Weighted cluster bounds for the ionic Hubbard model on the two-leg ladder at n = 1

Spin-½ electrons move on an infinite one-dimensional lattice with sites A, B, C and D in each cell. Each cell's bonds, with the far end's cell offset in brackets, are of two types:
  α (legs): A–C, B–D, C–A(1), D–B(1)
  β (rungs): A–B, C–D
Each site has three bonds.

  H = −Σ_bonds t T_ij + Σ_sites [(U/2) q_i² + ε q_i],

with T_ij = Σ_σ (c†_iσ c_jσ + h.c.) and q_i = n_i − 1. Here t = 1 and U = 6; ε = 1 on A and D; ε = −1 on B and C. There is n = 1 electron per site, and e is the ground-state energy per site. How well do clusters of 2 to 8 sites, and stars, bound e from below?

Bounds are rounded outwards (lower ones down, upper ones up), and levels are rounded down unless marked “about”. Unless stated otherwise, gaps and percentages come from the printed numbers.

Single bonds. Sharing each site's terms equally among its bonds writes H as a sum of two-site operators h.
  α, 4 per cell (1 = A, 2 = C): h = −T_12 + (q_1² + q_2²) + (1/3) q_1 − (1/3) q_2. Its covalent and two ionic singlets form [[0, −√2, −√2], [−√2, 8/3, 0], [−√2, 0, 4/3]]. With N = 0 to 4 electrons the lowest levels are 2, 1 − (1/3)√10 ≥ −0.0541, −1.2745, 1 − (1/3)√10 ≥ −0.0541 and 2.
  β, 2 per cell (1 = A, 2 = B): the same h as α.
The minima add, so e ≥ [4 × (−1.2745) + 2 × (−1.2745)]/4 ≥ −1.9118.

Stars. Give each site its own terms and half of each of its bonds. Its neighbours then enter through a single orbital 2, with hopping ½√(Σt²).
  A and D: Σt² = 3 × 1², so h = −√0.75 T_12 + 3 q_1² + q_1, with lowest levels 2, 1 − 0.5√7 ≥ −0.3229, −0.8385, 2 − 0.5√19 ≥ −0.1795 and 4 for N = 0 to 4.
  B and C: Σt² = 3 × 1², so h = −√0.75 T_12 + 3 q_1² − q_1, with lowest levels 4, 2 − 0.5√19 ≥ −0.1795, −0.8385, 1 − 0.5√7 ≥ −0.3229 and 2 for N = 0 to 4.
So e ≥ [2 × (−0.8385) + 2 × (−0.8385)]/4 = −0.8385.

Upper bounds come from trial states. Uncorrelated sites, filled at random so as to minimize just the on-site terms, have energy 0. A Hartree–Fock state (local spins up to 0.42, hardly any net spin) gives e ≤ −0.4901. Matrix-product states of bond dimension 16, 40 and 100 give e ≤ −0.5495, −0.5659 and −0.5685. A gap is the distance from a lower bound to −0.5685, relative to the energy 0.5685 gained over the uncorrelated sites.

Anderson's clusters. Averaging a ground state over the lattice's symmetries keeps its energy and gives equivalent terms equal means. The equivalent sites are A ~ D and B ~ C. So if a cluster operator h has the same total coefficient, for each type of term, as one cell of H − μ Σ q_i, then 4e = ⟨h⟩, which is at least the lowest level λ of h over all sectors of particle number and Sᶻ. Each bound has its own best μ, and a cluster's means refer to a mixture of the lowest states of h with the right density. The table gives the lower bound on e when each total is shared equally, and when the shares are optimized. Sites are named by position, so B1 is site B of cell 1.
row | sites | shape | bonds | largest sector | equal weights | optimized | gap | seconds
(a) | A0 B0 C0 | path | 1α 1β | 9 | −1.3103 | −1.2355 | 117% | <0.1
(b) | A0 B0 C0 D0 | 4-ring | 2α 2β | 36 | −1.0717 | −1.0717 | 89% | <0.1
(c) | A0 C0 D0 A1 | star | 2α 1β | 36 | −0.8676 | −0.8676 | 53% | <0.1
(d) | A0 B0 C0 D0 A1 | 4-ring, one dangling site | 3α 2β | 100 | −0.8367 | −0.7671 | 35% | 0.3
(e) | A0 B0 C0 D0 A1 B1 | two 4-rings | 4α 3β | 400 | −0.8010 | −0.7186 | 26% | 0.2
(f) | A0 B0 C0 D0 A1 B1 C1 | two 4-rings, one dangling site | 5α 3β | 1225 | −0.7391 | −0.6629 | 17% | 2
(g) | A0 B0 C0 D0 A1 B1 C1 D1 | three 4-rings | 6α 4β | 4900 | −0.7106 | −0.6230 | 9.6% | 7
Optimized, (f) with 7 sites beats every equal-weight row. At equal size, optimized (c) beats (b) despite having fewer bonds.

Number the sites as listed, from 1. Row (a) has bonds α 13, β 12. Its optimized weights, at μ = −0.06, round to
  h = −4 T_13 − 2 T_12 + 6 q_1² − 0.17 q_2² + 6.17 q_3² + 2.12 q_1 + 0.03 q_2 − 1.91 q_3.
With 0, 1, 2, … electrons the lowest levels are about 11.76, 1.16, −4.937, −4.942, −4.940, 1.35, 12.24. The proved minimum gives e ≥ −4.9422/4 ≥ −1.2356. A separate certificate, not shown, has less rounded coefficients, and its own minimum over all particle numbers gives −1.2355.

Row (d) has bonds α 13 24 35, β 12 34. Its optimized weights, at μ = −0.91, round to
  h = −2.02 T_13 − 0.59 T_24 − 1.39 T_35 − 0.66 T_12 − 1.34 T_34 + 3.15 q_1² + 1.72 q_4² + 1.13 q_5² + 0.41 q_2² + 5.59 q_3² + 1.7 q_1 + 1.2 q_4 + 0.92 q_5 + 0.44 q_2 − 0.62 q_3.
The levels are about 8.36, 0.93, −2.28, −2.82, −3.068, −3.069, −1.95, 0.08, 2.88, 8.23, 15.64. The proved minimum gives e ≥ −3.0686/4 ≥ −0.7672. A separate certificate with less rounded coefficients gives −0.7671.

Row (e) has bonds α 13 24 35 46, β 12 34 56. Its optimized weights, at μ = 0, round to
  h = −2(T_13 + T_35)/2 − 2(T_24 + T_46)/2 − 0.54(T_12 + T_56)/2 − 1.46 T_34 + 1.44(q_1² + q_5²)/2 + 4.56 q_4² + 1.44(q_2² + q_6²)/2 + 4.56 q_3² + 0.49(q_1 + q_5)/2 + 1.51 q_4 − 0.49(q_2 + q_6)/2 − 1.51 q_3.
The levels are about 12.00, 5.02, 0.85, −0.54, −1.66, −2.44, −2.874, −2.44, −1.66, −0.54, 0.85, 5.02, 12.00. The proved minimum gives e ≥ −2.8744/4 = −0.7186.

Row (f) has bonds α 13 24 35 46 57, β 12 34 56. In its certificate, at μ = 0.24, h is the sum over rows of the coefficient times the average of the operators.
operators | equal share | mean at equal shares (uncertified) | optimized coefficient, rounded
T_ij on α bonds, total −4:
  T_13 | 1/5 | 1.04 | −0.78
  T_24 | 1/5 | 0.87 | −0.54
  T_35 | 1/5 | 0.73 | −1.45
  T_46 | 1/5 | 1.08 | −0.62
  T_57 | 1/5 | 1.14 | −0.61
T_ij on β bonds, total −2:
  T_12 | 1/3 | 0.70 | −0.21
  T_34 | 1/3 | 0.33 | −1.15
  T_56 | 1/3 | 0.57 | −0.64
q_i² on A and D, total 6:
  q_1² | 1/3 | 0.18 | 0.38
  q_4² | 1/3 | 0.21 | 2.39
  q_5² | 1/3 | 0.23 | 3.23
q_i² on B and C, total 6:
  q_2² | 1/4 | 0.18 | 0.41
  q_3² | 1/4 | 0.21 | 4.57
  q_6² | 1/4 | 0.18 | 0.81
  q_7² | 1/4 | 0.15 | 0.21
q_i on A and D, total 1.52:
  q_1 | 1/3 | −0.07 | 0
  q_4 | 1/3 | −0.08 | 0.65
  q_5 | 1/3 | −0.08 | 0.87
q_i on B and C, total −2.48:
  q_2 | 1/4 | 0.08 | −0.28
  q_3 | 1/4 | 0.08 | −1.62
  q_6 | 1/4 | 0.08 | −0.4
  q_7 | 1/4 | 0.07 | −0.18
The levels are about 12.96, 5.95, 2.24, 0.43, −0.89, −1.70, −2.28, −2.651, −2.655, −2.29, −1.75, −1.07, 1.35, 5.57, 11.04. The proved minimum gives e ≥ −2.6555/4 ≥ −0.6639. A separate certificate with less rounded coefficients gives −0.6629. Equal weights let ⟨T_57⟩ exceed ⟨T_35⟩ by 0.41, and the optimum brings both to about 0.90.

Reweighting (f) gains 0.0762, or 45% of its gap at equal weights. By the unrounded bounds of separate runs, reweighting only T_ij gives 22% of that gain, only q_i² gives 9% and only q_i gives under 1%. Reweighting all but T_ij gives 12%, all but q_i² gives 23% and all but q_i gives 80%.

The gap 0.0944 of (f) splits among the terms of H by the difference of their uncertified means:
term | coefficient per site | mean in the bound | in the best trial state | part of the gap
T_ij on α bonds | −1 | 0.901 | 0.690 | 0.211
T_ij on β bonds | −0.5 | 0.532 | 0.563 | −0.016
q_i² on A and D | 1.5 | 0.203 | 0.158 | −0.068
q_i² on B and C | 1.5 | 0.193 | 0.158 | −0.053
q_i on A and D | 0.5 | −0.091 | −0.071 | 0.010
q_i on B and C | −0.5 | 0.091 | 0.071 | 0.010

Result: −0.6230 ≤ e ≤ −0.5685, a gap of 9.6%. The lower bound comes from row (g), by a separate certificate that is not shown. The best mean-field energy found, −0.4901, is too high by 0.0784 to 0.1329.